A waveguide of width 2 with two bulges

x | 0 | 6 | 8 | 10 | 12 | 13 | 15 | 17
ceiling | 2 | 4 | 1 | 2 | 4 | 3 | 3 | 2
floor | 0 | 0 | 0 | 0 | 0 | 0 | 0 | 0

Two hard walls run straight between these heights, and level beyond them. Bound the eigenvalues λₙ of −∇² below the continuum.

Bounds are rounded outwards (lower ones down, upper ones up), and all levels with the potential V are rounded down. Gaps and percentages come from the printed numbers.

The continuum's edge is π²/4 = 2.467401. A cross-section of width w costs at least V = π²/w², so the lowest level of −f″ + Vf is a lower bound. Trial states f(x) times the local transverse ground state instead see W = V + (π²(a² + ab + b²)/3 + (a − b)²/4)/w², where a and b are the floor's and ceiling's slopes. So every level of −f″ + Wf is an upper bound (Born–Huang).

x | w | a, b | Ww²
0 to 6 | 2 to 4 | 0, 1/3 | 28π²/27 + 1/36 = 10.26
6 to 8 | 4 to 1 | 0, −3/2 | 7π²/4 + 9/16 = 17.83
8 to 10 | 1 to 2 | 0, 1/2 | 13π²/12 + 1/16 = 10.75
10 to 12 | 2 to 4 | 0, 1 | 4π²/3 + 1/4 = 13.41
12 to 13 | 4 to 3 | 0, −1 | 4π²/3 + 1/4 = 13.41
13 to 15 | 3 | 0, 0 | π² = 9.870
15 to 17 | 3 to 2 | 0, −1/2 | 13π²/12 + 1/16 = 10.75

At the energy edge − κ², the solution that decays on the left starts with f′/f = κ. By Sturm, a level lies lower exactly if f has a node or ends with f′/f < −κ. In unit steps, integrate with each step's least V at κ = 1.3, and with its largest W at κ = 1. The integration carries unrounded values.

to x | w there | least V | f′/f | largest W | f′/f
1 | 7/3 | 1.813 | 1.050 | 2.566 | 1.042
2 | 8/3 | 1.388 | 0.831 | 1.885 | 0.735
3 | 3 | 1.097 | 0.639 | 1.443 | 0.408
4 | 10/3 | 0.888 | 0.462 | 1.140 | 0.027
5 | 11/3 | 0.734 | 0.284 | 0.924 | −0.621
6 | 4 | 0.617 | 0.088 | 0.763 | −8.9
7 | 5/2 | 0.617 | −0.075 | 2.853 | node
8 | 1 | 1.579 | 0.600 | 17.834 | –
9 | 3/2 | 4.386 | 1.856 | 10.755 | –
10 | 2 | 2.467 | 1.334 | 4.780 | –
11 | 3 | 1.097 | 0.735 | 3.352 | –
12 | 4 | 0.617 | 0.318 | 1.490 | –
13 | 3 | 0.617 | 0.111 | 1.490 | –
14 | 3 | 1.097 | 0.364 | 1.097 | –
15 | 3 | 1.097 | 0.491 | 1.097 | –
16 | 5/2 | 1.097 | 0.540 | 1.721 | –
17 | 2 | 1.579 | 0.824 | 2.689 | –

The first ends above −1.3 with no node, so no level is below 0.7774. The second has a node, so λ₁ ≤ 1.468. These and finer steps give these levels, where with V only the first is a bound:

step | levels with V | with W
1 | 0.9400, 1.013, 1.524, 1.571, 2.146, 2.228 | 1.338, 1.508, 2.160, 2.308
1/4 | 1.029, 1.117, 1.674, 1.689, 2.342, 2.4028 | 1.204, 1.370, 1.947, 1.992
1/32 | 1.059, 1.153, 1.723, 1.732, 2.3959, 2.4475 | 1.172, 1.331, 1.895, 1.925

Cutting off a lead 1.5 widths down with a Robin wall of coefficient κ leaves a tail that costs at least its threshold minus κ². So λₙ is at least the smaller of that and the cut region's n-th level, which finite elements bound by Lehmann–Goerisch. The same functions, with tails that decay at the rate κ, give upper bounds. Binding is the edge minus the upper bound.

n | κ | lower | upper | binding/edge | gap/binding
1 | 1.152 | 1.13871 | 1.13872 | 53.8% | 0.00075%
2 | 1.106 | 1.24300 | 1.24301 | 49.6% | 0.00082%
3 | 0.7916 | 1.84060 | 1.84061 | 25.4% | 0.0016%
4 | 0.789 | 1.84474 | 1.84475 | 25.2% | 0.0016%

Neumann cuts at x = −1 and 18 leave level 5 at or above 2.468, so exactly four levels lie below the edge. Of the binding energies of the first four, in steps of 1/32, V gives 106%, 107%, 119% and 118%, and W gives 97%, 93%, 91% and 87%. The stepped V also has two spurious levels.